Closed-form bounds for a C₁₃H₁₃ radical with one hexagon in the Hubbard model

The molecule is C₁₃H₁₃, with the SMILES [CH2]C(C=C)=Cc1ccccc1C=C. Its 13 carbons, numbered in that order, have one π orbital each, and the 13 bonds are 1–2–3–4, 5–6–…–13, 2–5 and 6–11. The Hamiltonian is H = −t Σ hᵢⱼ + U Σ nᵢ↑nᵢ↓, where hᵢⱼ = Σσ (c†ᵢσ cⱼσ + h.c.) hops along a bond. Here t = 1 and U = 3, so energies are in units of t.

We bracket E₀, the lowest energy of this finite lattice model with 13 π electrons, from the bond graph and its spectrum. Working figures are rounded, while bounds come from interval arithmetic.

Bounds are rounded outwards (lower ones down, upper ones up), and working figures to the nearest. Gaps and percentages come from the printed bounds, and a percentage after “at least” is rounded down.

The graph is bipartite, with the seven atoms 1, 3, 5, 7, 9, 11 and 13 on one sublattice and six on the other, so by Lieb's theorem the ground state has spin 1/2. Its adjacency matrix A has one zero eigenvalue, and the others are ±x, where y = x² solves y⁶ − 13y⁵ + 62y⁴ − 137y³ + 146y² − 70y + 12 = 0. So x = 2.27639, 1.84776, 1.41421, 1.18593, 0.76537 and 0.64159. Dropping the repulsion gives E₀ ≥ −2Σx ≥ −16.263.

At half filling the repulsion equals 1.5Σ(nᵢ − 1)². Give each atom all of its repulsion and half of each hop. Its d neighbours act as one orbital with hopping √d/2, so that star's lowest energy is 0.75 − √(0.5625 + d). With three of degree 1, seven of degree 2 and three of degree 3, E₀ ≥ −3×0.5000 − 7×0.8508 − 3×1.1375 = −10.8681.

Langer and Mattis's bound splits H − 9.75 by spin, into two copies of Tσ + 0.75Σsᵢ(nᵢσ − ½), where Tσ is one spin's hopping and sᵢ = 2nᵢ,−σ − 1 = ±1 is conserved. With s the diagonal matrix of those signs, each is at least −½tr√(A² + 0.5625 − 0.75(As + sA)). Changing sign on one sublattice reverses only the last term, so by concavity it can be dropped:
E₀ ≥ 9.75 − tr√(A² + 0.5625) ≈ 9.75 − 2(2.39676 + 1.99417 + 1.60078 + 1.40319 + 1.07158 + 0.98698) − 0.75 = −9.90692, and the certified bound is E₀ ≥ −9.907.

Counting closed walks avoids the eigenvalues. From tr A² = 26, Jensen's inequality gives E₀ ≥ 9.75 − 13√(2 + 0.5625) ≥ −11.061. The graph has 13 bonds, 16 two-bond paths, 19 three-bond paths, three three-armed stars and one 6-cycle, so tr A⁴ = 2×13 + 4×16 = 90 and tr A⁶ = 2×13 + 12×16 + 6×19 + 12×3 + 12×1 = 380. The Gauss rule with these moments of y = x² has nodes at the roots of 247y² − 1300y + 890, 0.8090 and 4.4542, with weights 8.7524 and 4.2476. It can only overestimate √(y + 0.5625), whose fourth derivative is negative, so E₀ ≥ −10.014, which recovers 91% of the 1.154 that Jensen lost.

For upper bounds, let the two spins fill the negative levels of −A with opposite staggered potentials ±Δ. At Δ = 1, with ω = √(x² + Δ²), each eigenvalue ±x contributes −x²/ω to the hopping energy and Δ/ω to the total staggered moment.

x | eigenvalues | ω | x²/ω | Δ/ω
2.27639 | 2 | 2.486 | 2.084 | 0.402
1.84776 | 2 | 2.101 | 1.625 | 0.476
1.41421 | 2 | 1.732 | 1.155 | 0.577
1.18593 | 2 | 1.551 | 0.907 | 0.645
0.76537 | 2 | 1.259 | 0.465 | 0.794
0.64159 | 2 | 1.188 | 0.346 | 0.842
0.00000 | 1 | 1.000 | 0.000 | 1.000

The hopping energy is −13.164, and the moment per atom is m = 0.6517. Each atom's double occupancy is (1 − mᵢ²)/4, and uneven moments only lower the total, so this spin-density wave's repulsion is at most 9.75(1 − m²) ≈ 5.609, and E₀ ≤ −7.555. A self-consistent unrestricted determinant reaches −7.632, with |n↑ − n↓| = 0.81 (1), 0.77 (4, 13), 0.67 (5), 0.63 (3), 0.62 (12), 0.60 (7), 0.59 (10), 0.58 (8, 9), 0.51 (2), 0.50 (11) and 0.49 (6) on the atoms in brackets.

A product of singlets puts the six-electron ground state on the hexagon {6, 7, 8, 9, 10, 11} (at most −4.4333) and the two-electron one on 2–5, 3–4 and 12–13 (1.5 − √6.25 = −1.0000 each), and leaves one electron on atom 1. The other four bonds average to zero, so E₀ ≤ −7.433.

With the unrestricted determinant, −9.907 ≤ E₀ ≤ −7.632, a gap of 30% of that state's binding energy from separate atoms. A matrix-product state of bond dimension 200 reaches −8.971, so at least 58% of that gap is on the upper side. The ground state is also a trial state at any other U′, with energy E₀ + (U′ − 3)D, where D = Σ⟨nᵢ↑nᵢ↓⟩. Langer and Mattis's bound is −13.594 at U′ = 1 and −6.791 at U′ = 6, so (−6.791 + 8.971)/3 ≤ D ≤ (−8.971 + 13.594)/2. The mean double occupancy D/13 therefore lies between 0.055 and 0.178.